Is the CCSD density matrix that of any state? S-tetrazine (C₂H₂N₄) with C1–H1 at 2.2 Å, (8e, 8o)

The model geometry is planar D2h, with these bond lengths in Å: C1–N1, C1–N4, C2–N2, C2–N3 1.33; N1–N2, N3–N4 1.31; C1–H1, C2–H2 1.09. Angle: N2–N1–C1 117°. From there C1–H1 is set to 2.2 Å, the pieces moving rigidly. H is the Coulomb Hamiltonian of 8 electrons in the 8 natural orbitals of a ¹A₁ CASSCF/6-31G solution, with 17 inner orbitals (10 a₁, 7 b₂) kept full. This finite model is defined by its integrals in double precision, and its lower bounds say nothing about the continuum.

Orbitals (C2v labels; main atomic weights):
1 (b₁): π(C–N, N–N); N2/N3 2p 37%, N1/N4 2p 31%, C2 2p 19%
2 (b₁): π(C–N); C1 2p 34%, C2 2p 29%, N1/N4 2p 22%
3 (a₂): π(N–N); N2/N3 2p 50%, N1/N4 2p 50%
4 (a₁): σ(C1–H1); H1 1s 47%, C1 2p 36%
5 (a₁): σ*(C1–H1); H1 1s 52%, C1 2p 30%
6 (a₂): π*(N–N); N1/N4 2p 50%, N2/N3 2p 50%
7 (b₁): π*(C–N); C1 2p 38%, C2 2p 31%, N1/N4 2p 18%
8 (b₁): π*(C–N, N–N); N2/N3 2p 34%, N1/N4 2p 28%, C2 2p 22%

The determinant Φ with occupations |22220000⟩ lies at −294.1911 hartree. E is H's lowest singlet eigenvalue, in millihartree (mEh) from there, and −E will be called the correlation energy. Which positivity conditions do the CCSD moments break, and does that take the CCSD energy below E?

Energy bounds are rounded outwards (lower ones down, upper ones up), and the Hartree–Fock, MP2, CCSD and CCSD(T) energies towards E. The bounds' gaps, and the percentages that follow, come from the printed numbers.

⟨H⟩ is linear in the one- and two-electron density matrices (the moments), so its minimum under conditions that every state obeys is a lower bound, here certified in interval arithmetic. The minimizing moments are called the optimum. With annihilators a, occupations n = a†a and their total N, ⟨B†B⟩ ≥ 0 for any linear combination B of monomials aa (D), a†a† (Q) or a†a (G). For aaa (T1) or a†aa (T2), the three-electron terms cancel in ⟨B†B + BB†⟩ ≥ 0. The moments are spin-invariant, and obey the sum rules ⟨X(N − 8)⟩ = ⟨XS_z⟩ = 0 for X = 1 or a†a.

Full CI (492 ¹A₁ functions) gives a state Ψ with the leading weights |22220000⟩ 0.705, |22202000⟩ 0.134, |21120110⟩ 0.035, |22020200⟩ 0.026, |20220020⟩ 0.018, |12120101⟩ 0.017. Ψ proves E ≤ −191.877 and is numerically exact, so a lower bound's gap to that is its own slack. MP2, CCSD (iterated from the CISD amplitudes) and CCSD(T) are floating-point values for the same H, on the restricted Hartree–Fock solution that Φ relaxes to. Its HOMO–LUMO gap is 0.44 hartree. In mEh from Φ, it lies at −0.537, MP2 at −105.183, CCSD at −191.096 and CCSD(T) at −192.623.

The CCSD moments are symmetrized matrix elements between its left (Λ) and right states. They obey the sum rules and give its energy, but since the two states differ, squares need not be positive. Like the optima, they are uncertified. In this selection, n with no arrow counts both spins, and S is an orbital's spin.
rounded mean of | Ψ | CCSD | DQG+T1+T2 | DQG
n₁ | 1.943 | 1.943 | 1.942 | 1.931
n₂ | 1.872 | 1.867 | 1.868 | 1.853
n₃ | 1.860 | 1.855 | 1.857 | 1.852
n₄ | 1.670 | 1.665 | 1.669 | 1.663
n₅ | 0.330 | 0.335 | 0.331 | 0.337
n₆ | 0.146 | 0.149 | 0.149 | 0.154
n₇ | 0.124 | 0.130 | 0.128 | 0.141
n₈ | 0.055 | 0.056 | 0.056 | 0.068
a†₅↑a†₅↓a₄↓a₄↑ | −0.363 | −0.364 | −0.362 | −0.364
a†₆↑a†₆↓a₃↓a₃↑ | −0.175 | −0.183 | −0.175 | −0.165
a†₇↑a†₇↓a₂↓a₂↑ | −0.148 | −0.159 | −0.149 | −0.141
S₃·S₇ | −0.028 | −0.027 | −0.029 | −0.032
S₆·S₈ | −0.015 | −0.015 | −0.014 | −0.012

An eigenvalue is the least value of a condition's mean square over B with coefficients of norm 1. For the CCSD moments:
condition | eigenvalue | its operator B
D | −0.0019 | 0.85 a₇↓a₇↑ − 0.41 a₆↓a₆↑ − 0.22 a₅↓a₅↑ + 0.13 a₂↓a₂↑ + …
Q | −0.0018 | 0.74 a†₂↑a†₂↓ − 0.61 a†₃↑a†₃↓ − 0.20 a†₄↑a†₄↓ + 0.12 a†₇↑a†₇↓ + …
G | −0.0029 | 0.51 a†₂↑a₇↑ + 0.51 a†₂↓a₇↓ + 0.40 a†₄↑a₅↑ + 0.40 a†₄↓a₅↓ + 0.16 a†₅↑a₄↑ + …
T1 | −0.00009 | 0.59 a₇↑a₆↓a₁↑ − 0.40 a₇↑a₆↑a₁↓ − 0.34 a₈↑a₇↑a₃↓ + 0.33 a₈↓a₇↑a₃↑ + 0.22 a₆↓a₆↑a₃↑ + …
T2 | −0.011 | 0.49 n₅↑a₄↑ − 0.49 a†₄↓a₅↓a₅↑ + 0.48 n₅↓a₄↑ − 0.34 n₄↓a₄↑ + 0.16 n₇↓a₄↑ + …

CCSD violates D, for example on orbitals 2 [π(C–N)], 7 [π*(C–N)] and 8 [π*(C–N, N–N)]. Take B₁ = a₂↓a₂↑, B₂ = a₇↓a₇↑ and B₃ = a₈↓a₈↑.
rounded mean of | Ψ | CCSD
B₁†B₁ = n₂↑n₂↓ | 0.9014 | 0.8968
B₂†B₂ = n₇↑n₇↓ | 0.0274 | 0.0281
B₃†B₃ = n₈↑n₈↓ | 0.0069 | 0.0060
B₁†B₂ = a†₂↑a†₂↓a₇↓a₇↑ | −0.1484 | −0.1590
B₁†B₃ = a†₂↑a†₂↓a₈↓a₈↑ | −0.0377 | −0.0319
B₂†B₃ = a†₇↑a†₇↓a₈↓a₈↑ | 0.0086 | 0.0083
For B = B₁ + 6B₂ − 3B₃, the last column gives ⟨B†B⟩ = 0.8968 + 36×0.0281 + 9×0.0060 − 12×0.1590 + 6×0.0319 − 36×0.0083 = −0.0530, against 0.0857 in Ψ.

CCSD violates Q, for example on orbitals 1 [π(C–N, N–N)], 3 [π(N–N)] and 6 [π*(N–N)]. Take B₁ = a†₆↑a†₆↓, B₂ = a†₃↑a†₃↓ and B₃ = a†₁↑a†₁↓.
rounded mean of | Ψ | CCSD
B₁†B₁ = (1−n₆↑)(1−n₆↓) = 1 − n₆↑ − n₆↓ + n₆↑n₆↓ | 0.8944 | 0.8907
B₂†B₂ = (1−n₃↑)(1−n₃↓) = 1 − n₃↑ − n₃↓ + n₃↑n₃↓ | 0.0373 | 0.0376
B₃†B₃ = (1−n₁↑)(1−n₁↓) = 1 − n₁↑ − n₁↓ + n₁↑n₁↓ | 0.0079 | 0.0069
B₁†B₂ = a₆↓a₆↑a†₃↑a†₃↓ = a†₃↑a†₃↓a₆↓a₆↑ | −0.1751 | −0.1826
B₁†B₃ = a₆↓a₆↑a†₁↑a†₁↓ = a†₁↑a†₁↓a₆↓a₆↑ | −0.0486 | −0.0431
B₂†B₃ = a₃↓a₃↑a†₁↑a†₁↓ = a†₁↑a†₁↓a₃↓a₃↑ | 0.0119 | 0.0116
For B = B₁ + 5B₂ − 2B₃, the last column gives ⟨B†B⟩ = 0.8907 + 25×0.0376 + 4×0.0069 − 10×0.1826 + 4×0.0431 − 20×0.0116 = −0.0273, against 0.0639 in Ψ.

CCSD violates G, for example on orbitals 3 [π(N–N)], 4 [σ(C1–H1)], 5 [σ*(C1–H1)] and 6 [π*(N–N)]. Take B₁ = a†₆↑a₄↑, B₂ = a†₆↓a₄↓ and B₃ = a†₃↑a₅↑.
rounded mean of | Ψ | CCSD
B₁†B₁ = n₄↑(1−n₆↑) = n₄↑ − n₄↑n₆↑ | 0.7747 | 0.7589
B₂†B₂ = n₄↓(1−n₆↓) = n₄↓ − n₄↓n₆↓ | 0.7747 | 0.7589
B₃†B₃ = (1−n₃↑)n₅↑ = n₅↑ − n₃↑n₅↑ | 0.0120 | 0.0011
B₁†B₂ = a†₄↑a₆↑a†₆↓a₄↓ = −a†₄↑a†₆↓a₆↑a₄↓ | 0.0004 | 0.0011
B₁†B₃ = a†₄↑a₆↑a†₃↑a₅↑ = a†₃↑a†₄↑a₆↑a₅↑ | −0.0135 | −0.0200
B₂†B₃ = a†₄↓a₆↓a†₃↑a₅↑ = a†₃↑a†₄↓a₆↓a₅↑ | −0.0149 | −0.0319
For B = B₁ + B₂ + 22B₃, the last column gives ⟨B†B⟩ = 0.7589 + 0.7589 + 484×0.0011 + 2×0.0011 − 44×0.0200 − 44×0.0319 = −0.2312, against 6.1086 in Ψ.

The lower bounds L are:
conditions | L | gap over −E | seconds
DQ | −1192.434 | 521% | 0.05
DQG | −215.865 | 13% | 0.08
DQG+T1 | −200.777 | 4.6% | 0.2
DQG+T1+T2 | −193.215 | 0.70% | 1.2
Each comes with an identity ⟨H⟩ − L = a sum of squares, which holds for any moments that obey the sum rules. Split by condition, the certificates found give, in mEh:
certificate | moments | D | Q | G | T1 | T2 | rounding | ⟨H⟩ − L
DQ | Ψ | 479.581 | 520.975 | – | – | – | 0.001 | 1000.557
DQ | CCSD | 479.888 | 521.451 | – | – | – | −0.001 | 1001.338
DQG | Ψ | 3.586 | 3.862 | 16.540 | – | – | 0.000 | 23.988
DQG | CCSD | 2.797 | 3.364 | 18.608 | – | – | 0.000 | 24.769
DQG+T1 | Ψ | 0.578 | 0.211 | 3.244 | 4.866 | – | 0.001 | 8.900
DQG+T1 | CCSD | −0.004 | −0.066 | 4.006 | 5.745 | – | 0.000 | 9.681
DQG+T1+T2 | Ψ | 0.084 | 0.067 | 0.298 | 0.014 | 0.874 | 0.001 | 1.338
DQG+T1+T2 | CCSD | −0.241 | −0.153 | 0.490 | 0.036 | 1.987 | 0.000 | 2.119

CCSD is at least 0.781 mEh above E (about 0.41% of −E), although no state has its moments. CCSD(T) lies within the last pair of printed bounds, which do not say on which side of E it is. MP2 is at least 86.694 mEh above E (about 45% of −E).